A particle in a polyiamond of 27 triangles

·· ·· ·· ·· ·· ·· ▲A ·· ·· ·· ··
·· ▲B ▼C ▲D ▼E ▲F ▼G ▲H ▼I ▲J ▼K
▲L ▼M ▲N ▼O ▲P ▼Q ▲R ▼S ▲T ▼U ··
·· ▲V ▼W ·· ·· ·· ▼X ▲Y ▼Z ▲a ··

These equilateral triangles of side 1 are joined along their common edges. Bound the lowest eigenvalue λ₁ of the continuum −∇² with hard walls. Which corners limit the accuracy?

Bounds are rounded outwards (lower ones down, upper ones up), and the tabulated levels μ are rounded down. Gaps come from the printed bounds.

The area is 27√3/4, so Faber–Krahn gives λ₁ ≥ 1.554. Along the three lattice directions, chord lengths ℓ are at most (5, 4, 3) in G, H, S and T; (5, 3, 3) in E, F, Q and R; (5, 3, 2) in D, I, J, N, O, P and U. Each chord costs at least π²/ℓ², |∇ψ|² is 2/3 of the three squared derivatives' sum, and no triangle, listed or not, has a smaller Σ1/ℓ² than the first, so λ₁ ≥ (2π²/3)(1/25 + 1/16 + 1/9) ≥ 1.405.

Crouzeix–Raviart functions are linear on each triangle and match only at edge midpoints. Their lowest level μ obeys μu = 16u − 4s, where s sums u over the other edges of an edge's two triangles. By Collatz–Wielandt, the largest s/u for any positive u on the 31 inner edges bounds μ from below:

edge | u | s | s/u ≤
AG | 45 | 76 + 79 = 155 | 3.445
BC | 12 | 14 + 25 = 39 | 3.250
BM | 14 | 12 + 11 + 23 = 46 | 3.286
CD | 25 | 12 + 35 + 39 = 86 | 3.440
DE | 35 | 25 + 39 + 56 = 120 | 3.429
DO | 39 | 25 + 35 + 35 + 39 = 134 | 3.436
EF | 56 | 35 + 76 + 81 = 192 | 3.429
FG | 76 | 45 + 56 + 81 + 79 = 261 | 3.435
FQ | 81 | 56 + 76 + 60 + 86 = 278 | 3.433
GH | 79 | 45 + 76 + 59 + 92 = 272 | 3.444
HI | 59 | 79 + 92 + 31 = 202 | 3.424
HS | 92 | 79 + 59 + 94 + 85 = 317 | 3.446
IJ | 31 | 59 + 18 + 29 = 106 | 3.420
JK | 18 | 31 + 29 = 60 | 3.334
JU | 29 | 31 + 18 + 50 = 99 | 3.414
LM | 11 | 14 + 23 = 37 | 3.364
MN | 23 | 14 + 11 + 35 + 19 = 79 | 3.435
NO | 35 | 39 + 23 + 19 + 39 = 120 | 3.429
NW | 19 | 23 + 35 + 6 = 64 | 3.369
OP | 39 | 39 + 35 + 60 = 134 | 3.436
PQ | 60 | 81 + 39 + 86 = 206 | 3.434
QR | 86 | 81 + 60 + 94 + 61 = 296 | 3.442
RS | 94 | 92 + 86 + 61 + 85 = 324 | 3.447
RX | 61 | 86 + 94 + 27 = 207 | 3.394
ST | 85 | 92 + 94 + 50 + 56 = 292 | 3.436
TU | 50 | 29 + 85 + 56 = 170 | 3.400
TZ | 56 | 85 + 50 + 32 + 26 = 193 | 3.447
VW | 6 | 19 | 3.167
XY | 27 | 61 + 32 = 93 | 3.445
YZ | 32 | 56 + 27 + 26 = 109 | 3.407
Za | 26 | 56 + 32 = 88 | 3.385

So μ ≥ 16 − 4×162/47 = 104/47, from RS. Liu's bound 1/λ₁ ≤ 1/μ + (0.1893h)² allows for what such functions miss on triangles of side h. With h = 1 it gives λ₁ ≥ 2.050. From above, take a continuous piecewise linear ψ with these values on the lattice with h = 1/2, where dots lie on the wall:

                             ·
                           ·   ·
         ·   ·   ·   ·   ·   5   ·   ·   ·   ·   ·
       ·   2   4   7   9  13  14  11   7   3   ·
     ·   2   5   8  11  16  20  20  15   7   ·
   ·   1   3   5   7  10  15  20  18  10   ·
 ·   ·   ·   2   ·   ·   ·  12  15  11   ·
       ·   0   ·           ·   7   7   4   ·
     ·   ·   ·               ·   ·   ·   ·   ·

With Σψ² = 4104 and Σψψ′ = 10199 over neighbouring pairs, λ₁ ≤ 32(12312 − 10199)/(12312 + 10199) ≤ 3.004. On finer meshes, the same two methods give:

h | edges | μ | lower | upper | gap/upper | time
1/2 | 143 | 2.5838 | 2.525 | 2.993 | 16% | 10 ms
1/4 | 610 | 2.6891 | 2.673 | 2.816 | 5.1% | 30 ms
1/8 | 2516 | 2.724 | 2.719 | 2.765 | 1.7% | 60 ms
1/16 | 10216 | 2.7359 | 2.734 | 2.750 | 0.58% | 0.7 s (also bounding λ₂ to λ₅)

The finest mesh also proves λ₂ ≥ ρ = 4.17. For a normalized trial state u of energy Λ < ρ and a field σ with div σ = −Λu, let η² = ∫|σ − ∇u|². Lehmann–Goerisch gives 1/λ₁ ≤ 1/Λ + ρη²/(Λ²(ρ − Λ)).

degree | triangles | η² | lower | upper Λ | gap/upper | time
2 | 108 | 0.0226 | 2.693 | 2.759 | 2.4% | 20 ms
4 | 108 | 0.0042 | 2.732 | 2.745 | 0.47% | 30 ms
2 | 220, graded | 0.0043 | 2.733 | 2.7461 | 0.48% | 30 ms
4 | 332, graded | 2.22×10⁻⁵ | 2.741980 | 2.7420454 | 0.0024% | 80 ms

At a corner of angle θ, ψ grows as r to the power 180°/θ. With degree 4 and no grading, the small triangles that touch singular corners hold these shares of η²:

corner shared by | angle | exponent | share
PQRX | 240° | 3/4 | 32.6%
AGHI | 240° | 3/4 | 23.1%
AEFG | 240° | 3/4 | 19.9%
TUZa | 240° | 3/4 | 14.6%
LMNVW | 300° | 3/5 | 5.0%
NOPW | 240° | 3/4 | 4.6%
XY | 120° | 3/2 | 0.1%
the other two together | – | – | <0.1%

The rest of the mesh holds 0.1%.